Two-electron density-matrix bounds for SnF at 3.3 Å, (5e, 5o)

The bond is stretched from 1.96 to 3.3 Å. H is the Coulomb Hamiltonian of 5 electrons in the 5 natural orbitals of a ²B₂ CASSCF/def2-SVP (core potential on Sn) solution, with 13 inner orbitals (6 a₁, 1 a₂, 3 b₁, 3 b₂) kept full. This finite model is defined by its integrals in double precision, and its lower bounds say nothing about the continuum.

Orbitals (C2v labels; main atomic weights):
1 (a₁): Sn 5sσ
2 (a₁): σ; F 2p 63%, Sn 5p 37%
3 (b₂): Sn 5pπ
4 (a₁): σ*; Sn 5p 62%, F 2p 37%
5 (b₁): Sn 5pπ

The determinant Φ with occupations |22100⟩ and unpaired spins up lies at −312.5076 hartree. E is H's lowest doublet eigenvalue, in millihartree (mEh) from there, and −E will be called the correlation energy. How closely does each positivity condition bound E, and what does it forbid?

Energy bounds are rounded outwards (lower ones down, upper ones up). The gaps and percentages that follow come from the printed numbers, and are rounded up where marked ≤ and down where marked ≥.

⟨H⟩ is linear in the one- and two-electron density matrices (the moments), so its minimum under conditions that every state obeys is a lower bound, here certified in interval arithmetic. The minimizing moments are called the optimum. With annihilators a, occupations n = a†a and their total N, ⟨B†B⟩ ≥ 0 for any linear combination B of monomials aa (D), a†a† (Q) or a†a (G). For aaa (T1) or a†aa (T2), the three-electron terms cancel in ⟨B†B + BB†⟩ ≥ 0. With S_z = S = 1/2, the sum rules are ⟨X(N↑ − 3)⟩ = ⟨X(N↓ − 2)⟩ = ⟨XS₊⟩ = 0 for X = 1 or a†a. They fix 3 ↑↑, 6 ↑↓ and 1 ↓↓ electron pairs, and 1, 6 and 3 hole pairs. The 165 distinct moments fill blocks of these sizes.
operators | A₁ | A₂ | B₁ | B₂
D, Q, ΔS_z = 0 | 11 | 2 | 6 | 6
D, Q, ΔS_z = ±1 | 3 | 1 | 3 | 3
G, ΔS_z = 0 | 22 | 4 | 12 | 12
G, ΔS_z = ±1 | 11 | 2 | 6 | 6
T1, ΔS_z = ±1/2 | 15 | 9 | 13 | 13
T1, ΔS_z = ±3/2 | 1 | 3 | 3 | 3
T2, ΔS_z = ±1/2 | 60 | 27 | 44 | 44
T2, ΔS_z = ±3/2 | 15 | 9 | 13 | 13

H couples Φ by V = 214 mEh to a function with occupations |20120⟩ that lies Δ = 297 above it, so those two alone reach about Δ/2 − √(V² + Δ²/4) = −112. Full CI (18 ²B₂ functions) gives a state Ψ with the leading weights |22100⟩ 0.720, |20120⟩ 0.197, |21110⟩ 0.065, |02102⟩ 0.012, |00122⟩ 0.0033, |11102⟩ 0.0011 and occupations 1.966, 1.531, 1.000, 0.468, 0.035. Ψ proves E ≤ −127.8505 and is numerically exact, so a lower bound's gap to that is its own slack. Among cheaper upper bounds, CISD (13 functions) gives −123.5 and CISDT (17 functions) gives −124.5, with excitations counted by orbital occupations.

In the ladder, Pauli caps each spin orbital at one electron. An eigenvalue is the least value of a condition's mean square over B with coefficients of norm 1, and the last column has those below −10⁻⁵ of the next two conditions, at each optimum.
conditions | E ≥ | gap | gap over −E | seconds | eigenvalues
D | −1525 | 1397.1495 | 1093% | 0.02 | Q −1.5, G −3.8
D+Pauli | −1031 | 903.1495 | 706% | 0.02 | Q −1.0, G −2.4
DQ | −143.06 | 15.2095 | 12% | 0.02 | G −0.14, T1 −0.13
DG | −147.27 | 19.4195 | 15% | 0.04 | Q −0.061, T1 −0.063
DQG | −129.301 | 1.4505 | 1.1% | 0.05 | T1 −0.012, T2 −0.017
DQG+T1 | −127.9303 | 0.0798 | 0.062% | 0.09 | T2 −0.00085
DQG+T2 | −127.8507 | 0.0002 | ≤ 0.00016% | 0.4 | –
DQG+T1+T2 | −127.8506 | 0.0001 | ≤ 0.000079% | 0.5 | –

D alone lets orbital 1 [Sn 5sσ] hold 2.39 electrons, and Pauli closes 35% of the D gap.

The D+Pauli optimum violates Q, for example on orbital 1 [Sn 5sσ]. For B = a†₁↑a†₁↓, B†B = (1−n₁↑)(1−n₁↓) = 1 − n₁↑ − n₁↓ + n₁↑n₁↓ has the mean 0.016 in Ψ, but −0.628 in that optimum. In all, Q closes 98% of the D+Pauli gap. Imposing this inequality alone gives E ≥ −907, or 14% of the gain from Q.

The DQ optimum violates G, for example on orbitals 2 [σ], 3 [Sn 5pπ] and 4 [σ*]. Take B₁ = a†₃↓a₂↓ and B₂ = a†₃↑a₄↑.
rounded mean of | Ψ | DQ
B₁†B₁ = n₂↓(1−n₃↓) = n₂↓ − n₂↓n₃↓ | 0.744 | 0.651
B₂†B₂ = (1−n₃↑)n₄↑ = n₄↑ − n₃↑n₄↑ | 0.044 | 0.043
B₁†B₂ = a†₂↓a₃↓a†₃↑a₄↑ = a†₂↓a†₃↑a₄↑a₃↓ | 0.180 | 0.251
In the last column the cross term's size exceeds the Cauchy–Schwarz limit √(0.651×0.043) = 0.167. For B = B₁ − 2B₂, ⟨B†B⟩ = 0.651 + 4×0.043 − 4×0.251 = −0.181, against 0.200 in Ψ. In all, G closes 90% of the DQ gap. Imposing this 2×2 block alone gives E ≥ −142.70, or 2.6% of the gain from G. All of G on these 3 orbitals gives E ≥ −140.70, or 17% of that gain.

The DG optimum violates Q, for example on orbitals 1 [Sn 5sσ], 2 [σ] and 4 [σ*]. Take B₁ = a†₄↑a†₄↓, B₂ = a†₂↑a†₂↓ and B₃ = a†₁↑a†₁↓.
rounded mean of | Ψ | DG
B₁†B₁ = (1−n₄↑)(1−n₄↓) = 1 − n₄↑ − n₄↓ + n₄↑n₄↓ | 0.732 | 0.663
B₂†B₂ = (1−n₂↑)(1−n₂↓) = 1 − n₂↑ − n₂↓ + n₂↑n₂↓ | 0.201 | 0.184
B₃†B₃ = (1−n₁↑)(1−n₁↓) = 1 − n₁↑ − n₁↓ + n₁↑n₁↓ | 0.016 | 0.033
B₁†B₂ = a₄↓a₄↑a†₂↑a†₂↓ = a†₂↑a†₂↓a₄↓a₄↑ | −0.383 | −0.314
B₁†B₃ = a₄↓a₄↑a†₁↑a†₁↓ = a†₁↑a†₁↓a₄↓a₄↑ | −0.017 | −0.119
B₂†B₃ = a₂↓a₂↑a†₁↑a†₁↓ = a†₁↑a†₁↓a₂↓a₂↑ | 0.009 | −0.015
For B = B₁ + 2B₂ + 2B₃, the last column gives ⟨B†B⟩ = 0.663 + 4×0.184 + 4×0.033 − 4×0.314 − 4×0.119 − 8×0.015 = −0.321, against 0.072 in Ψ. In all, Q closes 93% of the DG gap. Imposing this 3×3 block alone gives E ≥ −146.55, or 4.0% of the gain from Q. All of Q on these 3 orbitals gives E ≥ −134.96, or 69% of that gain.

The DQG optimum violates T1, for example on orbitals 1 [Sn 5sσ], 2 [σ], 4 [σ*] and 5 [Sn 5pπ]. Take B₁ = a₅↓a₂↓a₁↑ and B₂ = a₅↓a₄↑a₁↓ (braces are anticommutators).
rounded mean of | Ψ | DQG
{B₁†, B₁} = n₁↑n₂↓n₅↓ + (1−n₁↑)(1−n₂↓)(1−n₅↓) = 1 − n₁↑ − n₂↓ − n₅↓ + n₁↑n₂↓ + n₁↑n₅↓ + n₂↓n₅↓ | 0.001 | 0.007
{B₂†, B₂} = n₁↓n₄↑n₅↓ + (1−n₁↓)(1−n₄↑)(1−n₅↓) | 0.000 | 0.000
{B₁†, B₂} = [n₅↓ + (1−n₅↓)]a†₁↑a†₂↓a₄↑a₁↓ = a†₁↑a†₂↓a₄↑a₁↓ | 0.000 | −0.009
In the last column B₂ has a mean square of about zero, which by Cauchy–Schwarz leaves no room for such a cross term. For B = B₁ + B₂, ⟨B†B + BB†⟩ = 0.007 + 0.000 − 2×0.009 = −0.011, against 0.001 in Ψ. In all, T1 closes 94% of the DQG gap. Imposing this 2×2 block alone gives E ≥ −129.023, or 20% of the gain from T1. All of T1 on these 4 orbitals gives E ≥ −127.9889, or 96% of that gain.

The DQG optimum violates T2, for example on orbitals 1 [Sn 5sσ], 2 [σ], 4 [σ*] and 5 [Sn 5pπ]. Take B₁ = a†₂↓a₅↓a₁↓ and B₂ = a†₄↑a₅↑a₁↓.
rounded mean of | Ψ | DQG
{B₁†, B₁} = n₁↓(1−n₂↓)n₅↓ + (1−n₁↓)n₂↓(1−n₅↓) = n₂↓ − n₁↓n₂↓ + n₁↓n₅↓ − n₂↓n₅↓ | 0.001 | 0.001
{B₂†, B₂} = n₁↓(1−n₄↑)n₅↑ + (1−n₁↓)n₄↑(1−n₅↑) | 0.001 | −0.002
{B₁†, B₂} = −[n₁↓ + (1−n₁↓)]a†₄↑a†₅↓a₅↑a₂↓ = −a†₄↑a†₅↓a₅↑a₂↓ | 0.000 | 0.007
The last column's −0.002 for B₂ is already impossible, and the cross term makes it worse. For B = B₁ − B₂, ⟨B†B + BB†⟩ = 0.001 − 0.002 − 2×0.007 = −0.015, against 0.002 in Ψ. In all, T2 closes 99.99% of the DQG gap. Imposing this 2×2 block alone gives E ≥ −129.130, or 12% of the gain from T2. All of T2 on these 4 orbitals gives E ≥ −127.8917, or 97% of that gain.

The DQG+T1 optimum violates T2, for example on orbitals 1 [Sn 5sσ], 2 [σ] and 4 [σ*]. Take B₁ = a†₂↑a₄↓a₁↓, B₂ = a†₄↑a₄↓a₁↓ and B₃ = a†₁↑a₄↓a₁↓.
rounded mean of | Ψ | DQG+T1
{B₁†, B₁} = n₁↓(1−n₂↑)n₄↓ + (1−n₁↓)n₂↑(1−n₄↓) = n₂↑ − n₁↓n₂↑ + n₁↓n₄↓ − n₂↑n₄↓ | 0.20973 | 0.21225
{B₂†, B₂} = n₁↓(1−n₄↑)n₄↓ + (1−n₁↓)n₄↑(1−n₄↓) | 0.01177 | 0.01127
{B₃†, B₃} = (1−n₁↑)n₁↓n₄↓ + n₁↑(1−n₁↓)(1−n₄↓) | 0.00082 | 0.00062
{B₁†, B₂} = −[n₁↓n₄↓ − (1−n₁↓)(1−n₄↓)]a†₄↑a₂↑ = (1 − n₁↓ − n₄↓)a†₄↑a₂↑ | 0.04459 | 0.04471
{B₁†, B₃} = −[n₁↓n₄↓ − (1−n₁↓)(1−n₄↓)]a†₁↑a₂↑ = (1 − n₁↓ − n₄↓)a†₁↑a₂↑ | −0.00530 | −0.00565
{B₂†, B₃} = −[n₁↓n₄↓ − (1−n₁↓)(1−n₄↓)]a†₁↑a₄↑ = (1 − n₁↓ − n₄↓)a†₁↑a₄↑ | −0.00007 | −0.00005
For B = B₁ − 4B₂ + 7B₃, the last column gives ⟨B†B + BB†⟩ = 0.21225 + 16×0.01127 + 49×0.00062 − 8×0.04471 − 14×0.00565 + 56×0.00005 = −0.01103, against 0.01123 in Ψ. In all, T2 closes 99.9% of the DQG+T1 gap. Imposing this 3×3 block alone gives E ≥ −127.9265, or 4.8% of the gain from T2. All of T2 on these 3 orbitals gives E ≥ −127.8848, or 57% of that gain.

The optima's moments, here and above, are uncertified. In this selection, n with no arrow counts both spins, and S is an orbital's spin.
rounded mean of | Ψ | DQG+T1+T2 | DQG+T1 | DQG | DQ
n₁ | 1.966 | 1.966 | 1.965 | 1.959 | 1.915
n₂ | 1.531 | 1.531 | 1.531 | 1.518 | 1.374
n₃ | 1.000 | 1.000 | 1.000 | 1.000 | 1.017
n₄ | 0.468 | 0.468 | 0.468 | 0.479 | 0.519
n₅ | 0.035 | 0.035 | 0.036 | 0.044 | 0.174
a†₄↑a†₄↓a₂↓a₂↑ | −0.383 | −0.383 | −0.382 | −0.377 | −0.304
a†₅↑a†₅↓a₁↓a₁↑ | −0.126 | −0.126 | −0.126 | −0.132 | −0.218
a†₄↑a†₄↓a₁↓a₁↑ | −0.017 | −0.017 | −0.019 | −0.027 | −0.063
S₂·S₃ | −0.034 | −0.034 | −0.034 | −0.042 | −0.115
S₃·S₄ | −0.033 | −0.033 | −0.034 | −0.041 | −0.056

So −127.8506 ≤ E ≤ −127.8505. CISD provably holds at least 123.5/129.301 ≥ 95.5% of the correlation energy by DQG, and 123.5/127.8506 ≥ 96.5% by DQG+T1+T2.